Consistent marginals for the spin-½ Heisenberg ladder with unequal legs, and with four-spin exchange

Each cell n ∈ ℤ has spins aₙ and bₙ of length ½ (ħ = 1), and

H = Σₙ [aₙ·aₙ₊₁ + 0.5 bₙ·bₙ₊₁ + 2 aₙ·bₙ − 2 (aₙ·bₙ)(aₙ₊₁·bₙ₊₁)].

Bound the ground-state energy per cell, e, by requiring a cluster's density matrix to look translation invariant.

Gaps and percentages come from the printed, rounded numbers, unless stated otherwise.

On the consecutive sites a₁, b₁, a₂, b₂, a₃ (written a₁…a₃), sharing each term equally among its copies gives

K = (1/2) (a₁·a₂ + a₂·a₃ + b₁·b₂) + a₁·b₁ + a₂·b₂ − 2 (a₁·b₁)(a₂·b₂),

whose translates add up to H. The sectors of K begin at −2.7185 for total spin ½ (5 multiplets), −0.370 for 3/2 (4) and 0.75 for 5/2 (1). So e ≥ −2.7185 (bounds are verified and rounded outwards). Averaged over translations, the true state has the same reduced density matrix (marginal) on a₁b₁a₂ and a₂b₂a₃, and minimizing ⟨K⟩ under that condition raises the bound to −2.6881. To see what matters, each row below requires one more operator to have the same mean on all its copies in the cluster. Each was picked for its gain and simplicity, from up to 13 tried at that step.

operator | copies' means in the previous optimal density matrix | e ≥ | part of the full gain so far | lost if only this row is dropped (from unrounded values)
aₙ·bₙ | −0.722, −0.714 | −2.7109 | 25% | 78%
aₙ·aₙ₊₁ | −0.16, −0.05 | −2.6912 | 90% | 1%
bₙ·aₙ₊₁ | 0.089, 0.082 | −2.6881 | 100% | 10%

The multipliers of these conditions add terms that cancel between translates. Rounded, they give the certificate

K′ = 0.75 a₁·a₂ + 0.25 a₂·a₃ + 0.5 b₁·b₂ − 1.25 a₁·b₁ + 3.25 a₂·b₂ − 2 (a₁·b₁)(a₂·b₂) + 0.75 b₁·a₂ − 0.75 b₂·a₃.

The sectors of K′ begin at −2.6896 for total spin ½, −2.533 for 3/2 and 0.75 for 5/2. So e ≥ −2.6896. The last row's −2.6881 uses the multipliers before rounding, in a separate certificate.

On b₁…a₄, equal shares give −2.69157, and equal marginals on b₁…a₃ and b₂…a₄ give −2.68496.

operator | copies' means in the previous optimal density matrix | e ≥ | part of the full gain so far
bₙ·bₙ₊₁ | −0.047, −0.113 | −2.68530 | 95%
bₙ·aₙ₊₁ | 0.073, 0.074, 0.081 | −2.68496 | 100%

Rounded, the multipliers of these conditions give

K″ = 0.5 a₂·a₃ + 0.5 a₃·a₄ + 0.25 b₁·b₂ + 0.25 b₂·b₃ + a₂·b₂ + a₃·b₃ − 2 (a₂·b₂)(a₃·b₃) − 0.25 b₁·a₂ + 0.25 b₂·a₃.

The sectors of K″ begin at −2.677 for total spin 0, −2.68513 for 1, −0.367 for 2 and 0.75 for 3. So e ≥ −2.68513. The last row's −2.68496 uses the multipliers before rounding, in a separate certificate.

Matrix-product states of bond dimension χ give e ≤ −2.643 (χ = 2), −2.68210 (χ = 4), −2.682407 (χ = 8) and −2.682409 (χ = 16 to 32). The best product state found has −1.000000, so the correlation energy is about 1.682409. The table's three lower bounds impose no condition, equal means for the terms of H, and equal marginals. The gap from the third to −2.682409 is given relative to the correlation energy.

best cluster tried of each length | states | no condition | terms of H | marginals | gap | time
a₁…b₂ | 16 | −2.800 | −2.800 | −2.800 | 7.0% | 0.04 s
a₁…a₃ | 32 | −2.7185 | −2.6912 | −2.6881 | 0.34% | 0.05 s
b₁…a₄ | 64 | −2.69157 | −2.6851 | −2.68496 | 0.15% | 0.04 s
a₁…a₄ | 128 | −2.697 | −2.68323 | −2.68309 | 0.040% | 0.09 s
a₁…b₄ | 256 | −2.705 | −2.68312 | −2.68309 | 0.040% | 0.1 s
a₁…a₅ | 512 | −2.693 | −2.68257 | −2.682489 | 0.0048% | 0.2 s
b₁…a₆ | 1024 | −2.6851 | −2.68253 | −2.682436 | 0.0016% | 0.6 s
a₁…a₆ | 2048 | −2.6907 | −2.682471 | −2.682421 | 0.00071% | 6 s

Hence −2.682421 ≤ e ≤ −2.682409. The lower bound comes from the marginals on a₁…a₆, by a separate certificate that is not printed.

uncertified mean | optimum on 5 spins | on 11 | trial state
aₙ·aₙ₊₁ | −0.091 | −0.079 | −0.079
bₙ·bₙ₊₁ | −0.091 | −0.079 | −0.079
aₙ·bₙ | −0.732 | −0.735 | −0.735
(aₙ·bₙ)(aₙ₊₁·bₙ₊₁) | 0.544 | 0.547 | 0.547
bₙ·aₙ₊₁ | 0.082 | 0.072 | 0.072

The optimum has entropy 1.00 bits on a₁…a₃ but 1.08 on a₁b₁a₂, a drop that no translation-invariant state can have. On a₁…a₆ the drop is 0.077 bits.

With coefficient g on O = (aₙ·bₙ)(aₙ₊₁·bₙ₊₁), equal marginals within a₁…a₅ and freshly optimized trial states with χ ≤ 16 give:

g | e ≥ | e ≤ | product state | gap | ⟨O⟩ at the optimum | in the trial state
−0.5 | −1.87714 | −1.87657 | −0.90625 | 0.059% | 0.520 | 0.521
−1 | −2.14104 | −2.14076 | −0.93750 | 0.023% | 0.534 | 0.534
−2 | −2.682489 | −2.682409 | −1.000000 | 0.0048% | 0.547 | 0.547
−3 | −3.232771 | −3.232739 | −1.062500 | 0.0015% | 0.553 | 0.553
−4 | −3.787313 | −3.787298 | −1.125000 | 0.00056% | 0.556 | 0.556